The size of the ground state of a charge screened by an exponential cloud, from energies alone

In the continuum in three dimensions, H = −½∇² + V(r) in atomic units, with V(r) = −(1/r + 0.5)e^(−r). Without its wavefunction, bound the ground state's kinetic energy ⟨T⟩, ⟨r²⟩, ⟨1/r⟩, the probability P of r < 1.2, and the polarizability α, defined by the second-order shift −½αF² under a potential Fz. Each gap is relative to the middle of its interval.

Bounds are rounded outwards (lower ones down, upper ones up), and the least transition energy Δ is rounded down. Gaps and other percentages come from the printed numbers.

Validated node counts give −0.1035877 < E < −0.1035876 for the ground state, and find no p level below the threshold 0. So every dipole transition costs at least Δ = 0.103587. The Thomas–Reiche–Kuhn sum Σ(Eₙ − E)|⟨n|z|0⟩|² = 0.5 then gives ⟨r²⟩ ≤ 1.5/Δ ≤ 14.481 and ⟨T⟩ ≥ 3Δ/4 ≥ 0.077690 (Bertlmann–Martin).

For any f, the ground-state energy E(δ) of H + δf is concave in δ, with slope ⟨f⟩ at 0. So ⟨f⟩ lies between (E(δ) − E)/δ and (E − E(−δ))/δ, which need only lower bounds on E(±δ) and the upper bound on E. A numerical wavefunction was used to choose the size of δ, but any δ gives valid bounds.

For f = T, which changes the mass:
δ | E(δ) above | lower | E(−δ) above | upper | gap
0.05 | −0.086956 | 0.332 | −0.122789 | 0.385 | 15%
0.01 | −0.100068 | 0.351 | −0.107210 | 0.363 | 3.4%
0.002 | −0.1028756 | 0.3560 | −0.1043038 | 0.3581 | 0.59%

For f = r², H − δf is unbounded below, which gives no upper bound:
δ | E(δ) above | lower
0.002 | −0.094153 | 4.71
0.0004 | −0.1015581 | 5.07
0.00008 | −0.1031733 | 5.178

For f = 1/r:
δ | E(δ) above | lower | E(−δ) above | upper | gap
0.02 | −0.087080 | 0.825 | −0.120691 | 0.856 | 3.7%
0.004 | −0.1002378 | 0.8374 | −0.1069614 | 0.8435 | 0.73%
0.0008 | −0.1029158 | 0.8397 | −0.1042605 | 0.8412 | 0.18%

For P, f is 1 inside r = 1.2 and 0 outside:
δ | E(δ) above | lower | E(−δ) above | upper | gap
0.05 | −0.087966 | 0.312 | −0.120684 | 0.342 | 9.2%
0.01 | −0.1003446 | 0.3243 | −0.1068898 | 0.3303 | 1.8%
0.002 | −0.1029343 | 0.3266 | −0.1042434 | 0.3279 | 0.40%

From ⟨T⟩ ≤ 0.3581, Heisenberg's inequality gives ⟨r²⟩ ≥ 1.125/⟨T⟩ ≥ 3.1415, and its Coulomb version gives ⟨1/r⟩ ≤ √(⟨T⟩/0.5) ≤ 0.84629. The first is exact for a Gaussian and the second for an exponential. At the uncertified true values, ⟨T⟩ ≈ 0.35704, ⟨r²⟩ ≈ 5.2096 and ⟨1/r⟩ ≈ 0.84046, these two inequalities miss by 40% and 0.54%, while the sum rule misses ⟨r²⟩ by 178% and ⟨T⟩ by 78%.

Altogether 5.178 ≤ ⟨r²⟩ ≤ 14.481. Since α = 2Σ|⟨n|z|0⟩|²/(Eₙ − E), Cauchy–Schwarz with the sum rule gives α ≥ ⟨r²⟩²/2.25 ≥ 11 (Kirkwood), and replacing each denominator by Δ gives α ≤ 2⟨r²⟩/(3Δ) ≤ 94.

The same steps for other parameters, each with its own small δ:
- V = −(1/r + 0.005)e^(−0.01r) has Δ = 0.37499 and 0.2812 ≤ ⟨T⟩ ≤ 0.5021, so 2.240 ≤ ⟨r²⟩ ≤ 4.001, which miss the uncertified 3.0000 by 25% and 33%. Concavity gives ⟨r²⟩ ≥ 2.974, so 3.93 ≤ α ≤ 7.12.
- V = −(1/r + 0.02)e^(−0.04r) has Δ = 0.37487 and 0.2811 ≤ ⟨T⟩ ≤ 0.502, so 2.241 ≤ ⟨r²⟩ ≤ 4.002, which miss the uncertified 3.0003 by 25% and 33%. Concavity gives ⟨r²⟩ ≥ 2.975, so 3.93 ≤ α ≤ 7.12.
- V = −(1/r + 0.05)e^(−0.1r) has Δ = 0.37339 and 0.2800 ≤ ⟨T⟩ ≤ 0.5016, so 2.242 ≤ ⟨r²⟩ ≤ 4.018, which miss the uncertified 3.0044 by 25% and 34%. Concavity gives ⟨r²⟩ ≥ 2.979, so 3.94 ≤ α ≤ 7.18.
- V = −(1/r + 0.1)e^(−0.2r) has Δ = 0.36509 and 0.2738 ≤ ⟨T⟩ ≤ 0.4992, so 2.253 ≤ ⟨r²⟩ ≤ 4.109, which miss the uncertified 3.0290 by 26% and 36%. Concavity gives ⟨r²⟩ ≥ 3.002, so 4.00 ≤ α ≤ 7.51.
- V = −(1/r + 0.25)e^(−0.5r) has Δ = 0.26858 and 0.2014 ≤ ⟨T⟩ ≤ 0.4718, so 2.384 ≤ ⟨r²⟩ ≤ 5.585, which miss the uncertified 3.3105 by 28% and 69%. Concavity gives ⟨r²⟩ ≥ 3.289, so 4.80 ≤ α ≤ 13.9.